Rotational levels of ⁷⁴Ge¹⁹F⁺ up to J = 80

For the ¹Σ⁺ state of ⁷⁴Ge¹⁹F⁺, let ρ = r/(1.674 Å) > 0 be the scaled bond length and z = 1 − 1/ρ. At rotational quantum number J, in cm⁻¹,

H_J = 0.398(−d²/dρ² + J(J + 1)/ρ²) + V, V = 423100z² − 439000z³ − 133000z⁴ − 871000z⁵ + 11000000z⁶.

The constant B = 0.398 belongs to the reduced mass 15.114 u. V was fitted to CCSD(T)/def2-TZVPP energies from 1.50 to 1.98 Å (rms error 2 cm⁻¹ about its unrounded minimum) and made to keep a single well outside that range; the rounded numbers define H_J.

Bound the lowest eigenvalue E(J) for J ≤ 80, and the rotational constant B₀ = 0.398⟨1/ρ²⟩ of the J = 0 state. All claims are about this model, not about experiment.

Bounds, including the coefficients of linear ones, the range of B₀'s percentage change and any figure marked "at least", are rounded outwards (lower ones down, upper ones up). Gaps and percentages come from the printed numbers.

By Sturm's theorem V ≥ 335000(z − 0.00024)² − 0.1 for all z < 1. The right side is Kratzer's potential, 335000/ρ² − 669839.2/ρ + 334839.1. Its 1/ρ² term joins the centrifugal one, leaving a Coulomb problem at any J. With g = 335000/0.398 = 841708.543 and n = ½ + √(g + (J + ½)²),

E(J) ≥ 335000·0.99976²·(1 − g/n²) − 0.1.

At J = 0, n = 917.946888 and E ≥ 364.6; at J = 80, n = 921.471657 and E ≥ 2918.6. The curve 335000(z − 0.0003)² − 1, also under V and with its own g = 841708.543, gives a lower bound β on the next level when n is raised by 1.

Trial functions ρ^p exp(−bρ) have rational moments. For J = 0 take p = 1031.8 and b = 1030, so that (2063.6 − k)⟨zᵏ⁺¹⟩ = (3.6 − 2k)⟨zᵏ⟩ + k⟨zᵏ⁻¹⟩ and ⟨z⟩ = 0.00174, ⟨z²⟩ = 0.000486178, ⟨z³⟩ = 1.60×10⁻⁶, ⟨z⁴⟩ = 7.06×10⁻⁷, ⟨z⁵⟩ = 1.60×10⁻⁹ and ⟨z⁶⟩ = 1.71×10⁻⁹. The kinetic energy is 0.398·1030²/2062.6 = 204.712 and ⟨V⟩ = 205.702 − 0.702 − 0.094 − 0.001 + 0.019. The sum ε, rounded up below, is an upper bound, and with the variance σ² Temple's lower bound is ε − σ²/(β − ε).

J | Kratzer's bound | p | b | ε | σ² | β | Temple's bound
0 | 364.6 | 1031.8 | 1030 | 409.64 | 134 | 1091.1 | 409.43
20 | 531.3 | 1030.2 | 1028 | 576.24 | 135 | 1257.3 | 576.03
40 | 1014.7 | 1028.4 | 1025 | 1059.41 | 135 | 1739 | 1059.20
60 | 1811.9 | 1025.3 | 1020 | 1856.98 | 137 | 2533.6 | 1856.76
80 | 2918.6 | 1024.05 | 1016 | 2965.29 | 133 | 3636.5 | 2965.08

At J = 80 the gap between the bounds, relative to the rotational energy 2556, is 1.8% with Kratzer's curve (300 ms) and 0.0082% with Temple's (80 ms, given β). Mixing in the powers ρ^(p−2) to ρ^(p+2) gives [2965.227868, 2965.227938], or 2.7×10⁻⁶% (4 ms, given β, p and b), and with ρ^(p−4) to ρ^(p+4) the gap is 3.9×10⁻⁸% (7 ms). Those nine functions give 409.580510 ≤ E(0) ≤ 409.580511, 576.177663 ≤ E(20) ≤ 576.177664, 1059.353487 ≤ E(40) ≤ 1059.353488, 1856.914633 ≤ E(60) ≤ 1856.914634 and 2965.227927 ≤ E(80) ≤ 2965.227928.

H_J is linear in λ = J(J + 1), so E is a minimum of linear functions and concave in λ. It lies above the chord from λ = 0 to 6480, and below the line given by the J = 0 trial function, whose ⟨1/ρ²⟩ is 2060²/(2063.6·2062.6). For all 81 values of J at once,

409.58 + 0.39439λ ≤ E(J) ≤ 409.64 + 0.396805λ.

At J = 40 (λ = 1640) this reads 1056.3796 ≤ E ≤ 1060.4002. The chord loses 3.0 there, against 45 for Kratzer's curve.

B₀ is the slope at λ = 0, so it lies between the slopes of the chords on either side. The operator is just as well defined for the unphysical λ = ±¼. Thirteen functions give E ≥ 409.481306581 at λ = −¼, E ≤ 409.580510893 at 0 and E ≥ 409.679715157 at ¼, so 0.39681705 ≤ B₀ ≤ 0.39681725. Zero-point motion thus changes the rotational constant of ⁷⁴Ge¹⁹F⁺ by −0.2973% to −0.2971%. Dunham's first-order estimate, with ω = 2√(0.398·423100) and a₁ = −439000/423100 − 2, is B + 3B²(1 + a₁)/ω = 0.39682020, too high by at least 2.9×10⁻⁶.

Concavity also makes the rigid rotor E(0) + B₀λ an upper bound. Its certified excess, beside the usual centrifugal estimate (0.398²/423100)λ², is:

J | excess | estimate
20 | [0.066007, 0.066093] | 0.0660422
40 | [1.00698, 1.00732] | 1.0069567
60 | [5.01627, 5.01702] | 5.01517
80 | [15.7270, 15.7284] | 15.72075

At J = 80 the estimate is too low by at least 0.0062.

Gaps and ratios use the printed bounds unless stated. Intermediate decimals and uncertified values are each rounded from full precision.